Bose–Bose mixture on the zincblende lattice at filling 1/4 + 1/4

Each site of the infinite zincblende lattice (the diamond net, with A and B sites alternating) holds any number of bosons a and b, with n = n_a + n_b. An A site (1/2 of all) has 4 neighbours, and a B site has 4 neighbours.
H = −Σ_⟨ij⟩ K_ij + Σ u_i, with K_ij = a_i†a_j + b_i†b_j + h.c. and u = (3/2)n_a(n_a − 1) + 3n_b(n_b − 1) + ¾n_a n_b, to which B sites add 2n.
Bound e, the lowest energy per site at mean density ⟨n_a⟩ = 1/4 and ⟨n_b⟩ = 1/4.

Bounds and percentage ranges are rounded outwards (lower ends down, upper ends up), and the tail's coefficients down. Gaps and other percentages come from the printed numbers.

Anderson's bound writes H as a sum of overlapping cluster Hamiltonians h, each at least its lowest level. A chemical potential handles the density: replacing u by v = u + 3n shifts e by 1.5. Each h conserves N = Σ n, so small N can be diagonalized (levels at or near the minimum are rounded down, to certified floors). For the tail of large N, h is bounded by a sum of one-site floors, since ±K_ij ≤ n_i + n_j, and minimizing over the composition gives u ≥ 1.1625n² − (3/2)n_a − 3n_b before the shift on B. Of the coefficients of n_a and n_b, the lower is used for n.
A bond, from A to B, has h = −K₁₂ + ¼v₁ + ¼v₂. On |0, ab⟩, |b, a⟩, |a, b⟩, |ab, 0⟩ it is [43/16, −1, −1, 0; −1, 2, 0, −1; −1, 0, 2, −1; 0, −1, −1, 27/16]. For N = 0…5 the lowest levels, with their (N_a, N_b), are 0, −0.0308 (1, 0), 0.035 (1, 1), 0.459 (2, 1), 1.243 (3, 1), 2.14 (3, 2). For whole n the floor is 0.29062n² − n ≥ n − 3.38442 on A and 0.29062n² − 0.5n ≥ n − 1.88442 on B, so h ≥ N − 5.26884, which is at least 0.7311 from N = 6 on. So e ≥ −1.5 + 2 × (−0.0308) ≥ −1.562.

Trial states bound e from above. The best Gutzwiller product of one-site states that was found has probabilities P(0), P(1), … ≈ 0.499, 0.401, 0.092, 0.008, <0.001, … with |⟨a⟩| = 0.54 and |⟨b⟩| = 0.53 on A, and 0.660, 0.293, 0.044, 0.003, <0.001, … with |⟨a⟩| = 0.44 and |⟨b⟩| = 0.43 on B. From its unrounded amplitudes, on-site energy 0.5508 and hopping −1.8816 give e ≤ −1.330. Products of clusters of 2 sites, holding 1/4 of the bonds, give −1.334. Those of 3 sites, holding 1/3 of the bonds, give −1.335.

In the table, a cluster's bonds first have equal weights within a class, each with its share of its ends. Then each u, n_a, n_b and bond gets its own weight. The chemical potential is optimized for every entry. Sectors up to the listed N are certified one by one, on symmetric states, which hold the lowest level by Perron–Frobenius. A star is all the bonds at one site. An asterisk means that the tail's floor is reached, so a higher N could do better. Gaps from the reweighted bounds to −1.335 are relative to T = 1.88, the size of the hopping energy in the cluster product.
clusters | sites | N ≤ | states in the largest sector | e ≥ (equal) | e ≥ (reweighted) | gap | seconds
bonds | 2 | 18 | 100 | −1.562 | −1.562 | 12% | 0.8
pairs of adjacent bonds | 3, 3 | 10 | 225 | −1.524 | −1.518 | 9.7% | 2
stars | 5, 5 | 15 | 8579 | −1.491* | −1.460* | 6.6% | 26

For the stars, leaving the weights of n, of u or of the bonds unoptimized gives −1.468, −1.483 or −1.465. With all weights free, also making equivalent sites agree on every P(n) up to n = 4 gives −1.450. Thus −1.450 ≤ e ≤ −1.335, and the Gutzwiller bound is too high by 0.26% to 6.4% of T.

With the hopping scaled by s, using reweighted pairs of adjacent bonds:
s | e ≥ | Gutzwiller e ≤
1/4 | −0.163 | −0.075
1/2 | −0.572 | −0.432
3/4 | −1.037 | −0.868
5/4 | −2.007 | −1.806
3/2 | −2.499 | −2.288
2 | −3.489 | −3.264
As e is concave in s, the true hopping energy at s = 1 is at least (−3.489 + 1.335)/1 = −2.154 and at most (−1.335 + 0.163)/0.75 < −1.562.